N-representability conditions beyond T1 and T2: one C–C σ bond and two C–N π bonds of acrylonitrile with its C2–C3 bond stretched to 1.95 Å

Acrylonitrile (C₃H₃N, SMILES C=CC#N, with its heavy atoms numbered from the left), with its C2–C3 bond stretched from 1.41 to 1.95 Å. It lies in the xy plane. Bond lengths in Å: C3–N 1.15. We keep 6 electrons in 6 atom-centred combinations of RHF/6-31G orbitals, and freeze the other 22. They are 1 = sp(C2→C3), 2 = sp(C3→C2), 3 = p(C3), 4 = p(N), 5 = pz(C3), 6 = pz(N).

H = Σ h_pq E_pq + ½ Σ (pq|rs)(E_pq E_rs − δ_qr E_ps), where E_pq = a_p†a_q + b_p†b_q, and a and b annihilate up and down electrons. Our bounds are for this finite model, defined by these rounded integrals, with h_pq = h_qp, (pq|rs) = (qp|rs) = (rs|pq) and all others zero. All energies are in millihartree.
h11 = −1743, h22 = −2683, h33 = −2525, h44 = −2385, h55 = −2520, h66 = −2383, h12 = −229, h13 = −1, h23 = −1, h34 = −160, h56 = −163
(11|11) = 710, (11|22) = 395, (11|33) = 305, (11|44) = 189, (11|55) = 305, (11|66) = 190, (22|22) = 729, (22|33) = 592, (22|44) = 312, (22|55) = 592, (22|66) = 312, (33|33) = 634, (33|44) = 373, (33|55) = 567, (33|66) = 363, (44|44) = 753, (44|55) = 363, (44|66) = 674, (55|55) = 633, (55|66) = 372, (66|66) = 750
(12|12) = 9, (13|13) = 2, (15|15) = 2, (16|16) = 1, (23|23) = 85, (24|24) = 2, (25|25) = 84, (26|26) = 2, (34|34) = 6, (35|35) = 33, (36|36) = 1, (45|45) = 1, (46|46) = 39, (56|56) = 6
(11|12) = −15, (11|13) = 1, (11|34) = −7, (11|56) = −7, (22|12) = −1, (22|13) = 1, (22|34) = −18, (22|56) = −17, (33|12) = −5, (33|13) = 1, (33|23) = −1, (33|34) = −9, (33|56) = −8, (44|12) = −3, (44|34) = −15, (44|56) = −13, (55|12) = −5, (55|13) = 1, (55|34) = −8, (55|56) = −8, (66|12) = −3, (66|34) = −14, (66|56) = −15
(12|34) = 1, (12|56) = 1, (13|23) = 3, (14|23) = 1, (15|25) = 3, (16|25) = 1, (23|24) = −9, (25|26) = −9, (34|56) = 4, (35|46) = 5, (36|45) = 1, (36|46) = −1, (45|46) = −1

We want a narrow window on the energy E of the lowest singlet. What should we reach for if even the three-index conditions T1 and T2 aren't enough? The variational 2-RDM (two-electron reduced density matrix) lower bound, or bootstrap, is a semidefinite program. Its unknowns are the one- and two-body moments (expectation values), and it minimizes ⟨H⟩ under conditions that the true state meets. The moments that it finds, the minimizer, need not be those of any state. They can be taken real, and averaged over spin rotations and the changes of orbitals' signs that leave H unchanged. We start with the sum rules ⟨N⟩ = 6, ⟨E_pq N⟩ = 6⟨E_pq⟩ and ⟨S²⟩ = 0, and with ⟨O†O⟩ ≥ 0 for every O that removes two electrons (the P condition), adds two (Q) or moves one (G). Once we have added the three-index conditions, we set a target for the gap. At each step we try several further conditions, and keep the cheapest that meets the target, or else the cheapest that gains at least nine tenths as much as the best.

For orbital 1, say, α1 = a1†a1, β1 = b1†b1, α1′ = 1 − α1, n1 = E11, q1 = n1 − 1, S1 is its spin, and s1 projects on single occupation. A configuration lists the number of electrons in each orbital. The upper bound comes from a trial state, here the lowest singlet eigenvector, at −9456.040. Its main configurations, with their weights rounded down, are 111111 25.2%, 021111 12.4%, 111102 7.8%, 110211 7.5%, 112011 5.1%, 111120 5.0%. Numbers are computed in floating point unless they are called proved. Proved bounds are rounded outwards. Unproved energies and gains can be off by 1 in their last digit, as we round them so that they add up. Working uses the printed numbers, an expectation value given without working uses the unrounded moments, and a 0 may be a small number rounded.

P, Q and G give −9465.647, which leaves a gap of 9.607. We show a few of the moments, rounded, in units of 10⁻⁴. We mostly pick ones that differ a lot from the trial state's, or that a test below depends on.
moment | meaning | trial state | minimizer
s1 | sp(C2→C3) singly occupied | 5998 | 6144
S1·S2 | spin correlation of sp(C2→C3) and sp(C3→C2) | −4435 | −4581
S2·S3 | spin correlation of sp(C3→C2) and p(C3) | 294 | 385
S2·S5 | spin correlation of sp(C3→C2) and pz(C3) | 292 | 385
E32² | a pair from sp(C3→C2) to p(C3) | −116 | −188
E52² | a pair from sp(C3→C2) to pz(C3) | −120 | −194
E61E62 | electrons from sp(C2→C3) to pz(N) and from sp(C3→C2) to pz(N) | −56 | −317
Against the trial state, the minimizer changes the terms of H that move no electrons by −17.92. Among the others, it saves most on moving a pair from sp(C3→C2) to pz(C3) (−0.62), then a pair from sp(C3→C2) to p(C3) (−0.61), then two electrons from sp(C3→C2) to pz(C3) and pz(N) (−0.43).

Erdahl's T1 condition is ⟨O†O + OO†⟩ ≥ 0 for any sum O of products of three annihilators. The three-body terms cancel. T2 is like T1, but for products of a creator followed by two annihilators. The negative eigenvalues of the whole T1 matrix, over spin orbitals, add up to −1869 in those units, with most weight on products of the orbitals 123 (5%), 125 (5%), 256 (5%) and 234 (5%). Those of T2 add up to −8819, led by 2†12 (3%), 1†12 (3%), 5†12 (2%) and 3†12 (2%).

To find the numbered tests, we scan thousands of simple inequalities at the minimizer, and pick a few that it breaks, favouring short ones with a large estimated gain.

(1) This tests the amplitude for moving two electrons from sp(C3→C2) and p(C3) to sp(C2→C3) and p(N) with the T2 operators u = E32a1, v = E31a2 and w = E42a2, writing (u,v) for ⟨u†v + vu†⟩.
(u,u) = ⟨½ + ½ q1q2 − ½ q1q3 − ½ q2q3 − 2 S2·S3⟩ = 2300
(v,v) = ⟨½ + ½ q1q2 − ½ q1q3 − ½ q2q3 − 2 S1·S3⟩ = 3851
(w,w) = ⟨½ − ½ s2 − ½ q2q4⟩ = 1786
(u,v) = ⟨−¼ − ¼ q1q2 + ¼ q1q3 + ¼ q2q3 − S1·S2 + S1·S3 + S2·S3⟩ = 3040
(u,w) = ⟨−½ E12E43 − ½ E42E13⟩ = −1853
(v,w) = ⟨½ E42E13⟩ = −2219
For O = 8u − 5v + 2w, (O,O) = 64(2300) + 25(3851) + 4(1786) − 80(3040) + 32(−1853) − 20(−2219) = −7497, which is impossible. The trial state gives 5655.

(2) This tests the amplitude for moving two electrons from sp(C2→C3) and sp(C3→C2) to p(N) with the T1 operators u = a1b1a2, v = a1a4b4 and w = a1a6b6.
(u,u) = ⟨α1β1α2 + α1′β1′α2′⟩ = ⟨½ − ½ s1 + ½ q1q2⟩ = 5000 − ½(6144) + ½(−3866) = −5, which is already impossible
(v,v) = ⟨α1α4β4 + α1′α4′β4′⟩ = ⟨½ − ½ s4 + ½ q1q4⟩ = 5000 − ½(6385) + ½(−308) = 1653.5
(w,w) = ⟨α1α6β6 + α1′α6′β6′⟩ = ⟨½ − ½ s6 + ½ q1q6⟩ = 5000 − ½(6359) + ½(−359) = 1641
(u,v) = ⟨−a4†b4†b1a2⟩ = ⟨−½ E41E42⟩ = −½(−318) = 159
(u,w) = ⟨−a6†b6†b1a2⟩ = ⟨−½ E61E62⟩ = −½(−317) = 158.5
(v,w) = ⟨a6†b6†b4a4⟩ = ⟨½ E64²⟩ = ½(−174) = −87
For O = 15u − v − w, (O,O) = 225(−5) + 1653.5 + 1641 − 30(159) − 30(158.5) + 2(−87) = −7529.5, which is impossible. The trial state gives 3392.

T2′ extends T2 by letting each of its two squares add its own single annihilators, on any of the same orbitals, to O.
Adding all of T1, which costs 2695, leaves 3.232. Adding all of T2′ as well, which costs 30201, leaves 0.956.

Step 1. Together they give −9456.996, which leaves a gap of 0.956. We set a target of 0.04.
moment | meaning | trial state | minimizer
q3q6 | excess electrons in p(C3) times excess electrons in pz(N) | 987 | 1021
q4q5 | excess electrons in p(N) times excess electrons in pz(C3) | 987 | 1021
q4q6 | excess electrons in p(N) times excess electrons in pz(N) | −1002 | −1036
E32² | a pair from sp(C3→C2) to p(C3) | −116 | −120
E43E65 | electrons from p(C3) to p(N) and from pz(C3) to pz(N) | 7011 | 6920
Against the trial state, the minimizer changes the terms of H that move no electrons by −2.75. Among the others, it saves most on moving two electrons from p(C3) and pz(C3) to p(N) and pz(N) (−0.06), then a pair from sp(C3→C2) to p(C3) (−0.03), then a pair from sp(C3→C2) to pz(C3) (−0.03).

We can ask that a few orbitals have a positive reduced density matrix, with only the electron numbers and spins that the other orbitals can complete. Its higher moments are new unknowns, shared with any other condition on those orbitals. Three-positivity is ⟨O†O⟩ ≥ 0 for every O with terms of degree one and three, with the three-body moments as new unknowns.
A condition's cost is its number of Lagrange multipliers: one for an equation or inequality, and r(r + 1)/2 for each spin block with r rows, which makes 2034 for P, Q and G. Its least eigenvalue is that of its matrix at the current minimizer, in the moments' units, with a row for each distinct product of operators. Its gain is the rise in the bound when we add it and solve again. A density matrix has a row for each allowed state. Higher moments are chosen to make the least eigenvalue as large as possible, even where kept conditions share them.
To search for good orbitals for a type and size of condition, we find its least eigenvalue on up to 20 sets, and try those where it is lowest.
condition | cost | least eigenvalue | gain
density matrix of {3,4,6} | 105 | 0.01 | 0.000
density matrix of {1,3,4,6} | 860 | −0.15 | 0.319
density matrix of {1,4,5,6} | 860 | −0.15 | 0.317
density matrix of {3,4,5,6} | 860 | −0.19 | 0.058
density matrices of all triples | 2100 | 0.01 | 0.000
three-positivity on {2,4,5,6} | 5732 | −3.8 | 0.229
three-positivity on {1,3,4,5,6} | 21330 | −9.4 | 0.791
three-positivity on {2,3,4,5,6} | 21330 | −9.8 | 0.798
We keep three-positivity on {2,3,4,5,6}, and the gap falls to 0.158.

Step 2. The unit is now 10⁻⁵.
moment | meaning | trial state | minimizer
S1·S5 | spin correlation of sp(C2→C3) and pz(C3) | −3237 | −3276
S2·S4 | spin correlation of sp(C3→C2) and p(N) | −3266 | −3303
S2·S6 | spin correlation of sp(C3→C2) and pz(N) | −3238 | −3276
E32² | a pair from sp(C3→C2) to p(C3) | −1164 | −1214
E52² | a pair from sp(C3→C2) to pz(C3) | −1199 | −1248

The Brillouin conditions are ⟨[H, E_pq]⟩ = 0, which holds in any eigenstate.
condition | cost | least eigenvalue | gain
Brillouin conditions | 15 | – | 0.000
density matrix of {1,2,3} | 105 | 0.31 | 0.000
density matrix of {1,2,3,4} | 860 | −0.27 | 0.014
density matrix of {1,2,3,5} | 860 | −0.15 | 0.062
density matrix of {1,2,5,6} | 860 | −0.27 | 0.013
three-positivity on {1,2,3,4} | 5732 | −5.1 | 0.004
three-positivity on {1,2,3,4,5} | 21330 | −18 | 0.069
three-positivity on {1,2,3,5,6} | 21330 | −18 | 0.068
three-positivity on {1,3,4,5,6} | 21330 | 0.07 | 0.000
The last addition has cut the gain of three-positivity on {1,3,4,5,6} from 0.791 to 0.000. We keep three-positivity on {1,2,3,4,5}, and the gap falls to 0.089.

Step 3.
moment | meaning | trial state | minimizer
S1·S3 | spin correlation of sp(C2→C3) and p(C3) | −3266 | −3289
S2·S4 | spin correlation of sp(C3→C2) and p(N) | −3266 | −3289
S2·S6 | spin correlation of sp(C3→C2) and pz(N) | −3238 | −3262
E32² | a pair from sp(C3→C2) to p(C3) | −1164 | −1185
E52² | a pair from sp(C3→C2) to pz(C3) | −1199 | −1236

condition | cost | least eigenvalue | gain
density matrix of {1,2,5} | 105 | 0.23 | 0.003
density matrix of {1,2,3,4} | 860 | −0.04 | 0.013
density matrix of {1,2,3,5} | 860 | −0.03 | 0.017
density matrix of {1,2,5,6} | 860 | −0.20 | 0.018
three-positivity on {1,2,5,6} | 5732 | −0.19 | 0.008
three-positivity on {1,2,3,5,6} | 21330 | −5.6 | 0.019
three-positivity on {1,2,4,5,6} | 21330 | −4.7 | 0.021
We keep three-positivity on {1,2,4,5,6}, and the gap falls to 0.068.

Step 4.
moment | meaning | trial state | minimizer
S1·S5 | spin correlation of sp(C2→C3) and pz(C3) | −3237 | −3259
S2·S4 | spin correlation of sp(C3→C2) and p(N) | −3266 | −3286
S2·S6 | spin correlation of sp(C3→C2) and pz(N) | −3238 | −3259
E32² | a pair from sp(C3→C2) to p(C3) | −1164 | −1186
E52² | a pair from sp(C3→C2) to pz(C3) | −1199 | −1223
Against the trial state, the minimizer changes the terms of H that move no electrons by −0.228. Among the others, it saves most on moving a pair from sp(C3→C2) to pz(C3) (−0.020), then a pair from sp(C3→C2) to p(C3) (−0.019).

condition | cost | least eigenvalue | gain
density matrix of {1,2,5} | 105 | 0.20 | 0.001
density matrix of {1,2,3,4} | 860 | −0.03 | 0.011
density matrix of {1,2,3,5} | 860 | −0.02 | 0.016
density matrix of {1,2,5,6} | 860 | −0.05 | 0.010
three-positivity on {1,2,3,5} | 5732 | 0.31 | 0.000
three-positivity on {1,2,3,4,6} | 21330 | 0.07 | 0.005
three-positivity on {1,2,3,5,6} | 21330 | −0.06 | 0.004
We keep the density matrix of {1,2,3,5}, and the gap falls to 0.052.

We stop here, at our limit of four steps.

These four additions cost 64850, and fall short of the target. Leaving out each addition in turn would lose 0.110, 0.022, 0.020 and 0.016. With our additions but without T2′, the gap would be 0.052.

For the conditions that we kept, the Lagrange multipliers write H as a constant plus terms with nonnegative expectation values (a sum-of-squares certificate, too long to print). Rounding them and the trial state, checking in exact arithmetic and rounding the result outwards proves −9456.092 ≤ E ≤ −9456.039.
Evaluating the certificate in the trial state shows where the remaining gap is, rounded so as to add up: 0.031 in three-positivity on {2,3,4,5,6}, 0.009 in three-positivity on {1,2,3,4,5}, 0.010 in three-positivity on {1,2,4,5,6} and 0.002 in the density matrix of {1,2,3,5}. The other conditions have under 0.001 each.